Sturmian bounds for HeH₄⁵⁺ as a piece of the body-centred cubic lattice

Nuclei 1–5, of charges 2, 1, 1, 1, 1, are fixed at (0,0,0), (0,0,2), (1,1,1), (1,1,3) and (2,2,4), in units of 0.5/√3. An electron in ℝ³, at distances r₁, …, r₅ from them, has H = −½Δ − 2/r₁ − 1/r₂ − 1/r₃ − 1/r₄ − 1/r₅ in atomic units. We enclose its ground energy E.

Bounds are rounded outwards (lower ones down, upper ones up), and the ratios Mv/v up for E's lower bound and down for its upper one. Gaps and percentages of −E come from the printed bounds.

The point group is Cs, and no two sites are equivalent. The table gives the distances Rᵢⱼ, the potential of the other charges Zⱼ, and ⟨H⟩ (rounded up) in each nucleus's own 1s orbital. Distances, overlaps and matrices are shown rounded, but used unrounded.
site | to 1 | to 2 | to 3 | to 4 | to 5 | Σ Zⱼ/Rᵢⱼ | 1s energy
1 | 0 | 0.577 | 0.5 | 0.957 | 1.41 | 5.48 | −6.49
2 | 0.577 | 0 | 0.5 | 0.5 | 1 | 8.46 | −4.76
3 | 0.5 | 0.5 | 0 | 0.577 | 0.957 | 8.78 | −4.80
4 | 0.957 | 0.5 | 0.577 | 0 | 0.5 | 7.82 | −4.65
5 | 1.41 | 1 | 0.957 | 0.5 | 0 | 5.46 | −4.08
Site 1 gives E ≤ −6.49, and merging all 6 units of charge gives E ≥ −18.

In the inner product of −½Δ + k²/2, k/rᵢ = Σₙ Pᵢₙ/n, where Pᵢₙ projects on the n² Sturmians of shell n about site i (hydrogen orbitals, all with exponent k). So H ≥ −k²/2 exactly when K = Σ ZᵢPᵢₙ/n is at most k (Birman–Schwinger). Past shell N, replacing 1/n by 1/(N+1) raises K and gives a lower bound on E, while replacing it by 0 gives an upper bound. As Σₙ Pᵢₙ = 1, either leaves a finite matrix.

For N = 1, K ≤ 3 + ½Σ ZᵢPᵢ₁, and that sum's nonzero eigenvalues are those of Mᵢⱼ = S(Rᵢⱼ)Zⱼ, with the overlap S(R) = (1+kR)e^(−kR). For a positive v, the top one lies between the least and greatest (Mv)ᵢ/vᵢ (Collatz–Wielandt). At k = 4.3, S(0.5) = 0.367, S(0.577) = 0.291, S(0.957) = 0.083, S(1) = 0.072 and S(1.41) = 0.016. Here are M and a v:
M | 1 | 2 | 3 | 4 | 5 | v | Mv/v
1 | 2 | 0.291 | 0.367 | 0.083 | 0.016 | 4 | 2.540
2 | 0.582 | 1 | 0.367 | 0.367 | 0.072 | 3 | 2.412
3 | 0.734 | 0.367 | 1 | 0.291 | 0.083 | 3 | 2.568
4 | 0.167 | 0.367 | 0.291 | 1 | 0.367 | 2 | 2.504
5 | 0.032 | 0.072 | 0.083 | 0.367 | 1 | 1 | 2.330
So K ≤ 3 + 2.568/2 ≤ 4.3, and E ≥ −9.245.
For the upper bound, K ≥ Σ ZᵢPᵢ₁. At k = 3.1, S(0.5) = 0.541, S(0.577) = 0.466, S(0.957) = 0.204, S(1) = 0.185 and S(1.41) = 0.067. Here are M and a v:
M | 1 | 2 | 3 | 4 | 5 | v | Mv/v
1 | 2 | 0.466 | 0.541 | 0.204 | 0.067 | 19 | 3.108
2 | 0.932 | 1 | 0.541 | 0.541 | 0.185 | 17 | 3.147
3 | 1.082 | 0.541 | 1 | 0.466 | 0.204 | 18 | 3.106
4 | 0.408 | 0.541 | 0.466 | 1 | 0.541 | 14 | 3.119
5 | 0.134 | 0.185 | 0.204 | 0.541 | 1 | 8 | 3.117
So K reaches 3.106 ≥ 3.1, and E ≤ −4.805.

More shells, with k tuned, give these bounds in interval arithmetic. Only functions invariant under Cs are needed, as the ground state is positive.
N | functions | tail 6/(N+1) | lower | upper | gap/(−E) | time
1 | 5 | 3 | −9.10 | −4.83 | 55% | 50 ms
2 | 20 | 2 | −8.04 | −6.82 | 16% | 40 ms
3 | 50 | 3/2 | −7.85 | −7.47 | 4.9% | 60 ms
4 | 100 | 6/5 | −7.81 | −7.65 | 2.1% | 60 ms
6 | 280 | 6/7 | −7.776 | −7.734 | 0.54% | 0.2 s
8 | 600 | 2/3 | −7.769 | −7.750 | 0.24% | 1.1 s
12 | 1820 | 6/13 | −7.7644 | −7.7584 | 0.077% | 8.7 s
From N = 8 to 12 the gap falls like N^−2.8. The upper bound passes site 1's −6.49 by N = 2. An uncertified Ritz calculation in 260 Gaussians gives −7.7619.

A cut only misprices the weight beyond it. Here, uncertified, are the N = 12 trial state's weights ⟨Pᵢₙ⟩ in percent, the Gaussians' ⟨1/rᵢ⟩ = −∂E/∂Zᵢ, and the same derivative of the N = 2 lower bound.
site | n=1 | 2 | 3 | 4 | 5 | n>5 | ⟨1/rᵢ⟩ | at N=2
1 | 52.5 | 34.5 | 10.0 | 1.8 | 0.6 | 0.6 | 2.09 | 2.40
2 | 51.5 | 40.6 | 4.5 | 1.8 | 0.5 | 1.1 | 2.09 | 2.15
3 | 57.0 | 37.3 | 3.1 | 1.3 | 0.4 | 0.9 | 2.19 | 2.27
4 | 30.1 | 40.5 | 20.3 | 4.4 | 1.9 | 2.8 | 1.67 | 1.69
5 | 5.8 | 22.5 | 34.5 | 20.8 | 7.1 | 9.3 | 1.03 | 1.19
So ⟨−½Δ⟩ ≈ −7.762 + 2×2.09 + 2.09 + 2.19 + 1.67 + 1.03 ≈ 3.4. Cutting only some sites from 8 shells to 2 drops the lower bound from −7.769 to −7.912 for {5} (1.8% of −E), −7.807 for {4} (0.49%), −7.792 for {1} (0.30%), −7.784 for {2} (0.19%) and −7.781 for {3} (0.15%).

Taking one nucleus away, with the others fixed, releases its repulsion less the rise in E:
removed | N | new E | repulsion lost | net energy released
1 | 10 | [−4.6048, −4.6023] | [10.9672, 10.9673] | [7.8051, 7.8137]
2 | 10 | [−5.850, −5.839] | [8.4641, 8.4642] | [6.538, 6.556]
3 | 10 | [−5.7678, −5.7583] | [8.7765, 8.7766] | [6.770, 6.786]
4 | 10 | [−6.260, −6.249] | [7.8209, 7.8210] | [6.305, 6.323]
5 | 10 | [−6.7930, −6.7867] | [5.4586, 5.4587] | [4.480, 4.494]
Losing nucleus 1 provably releases most among these.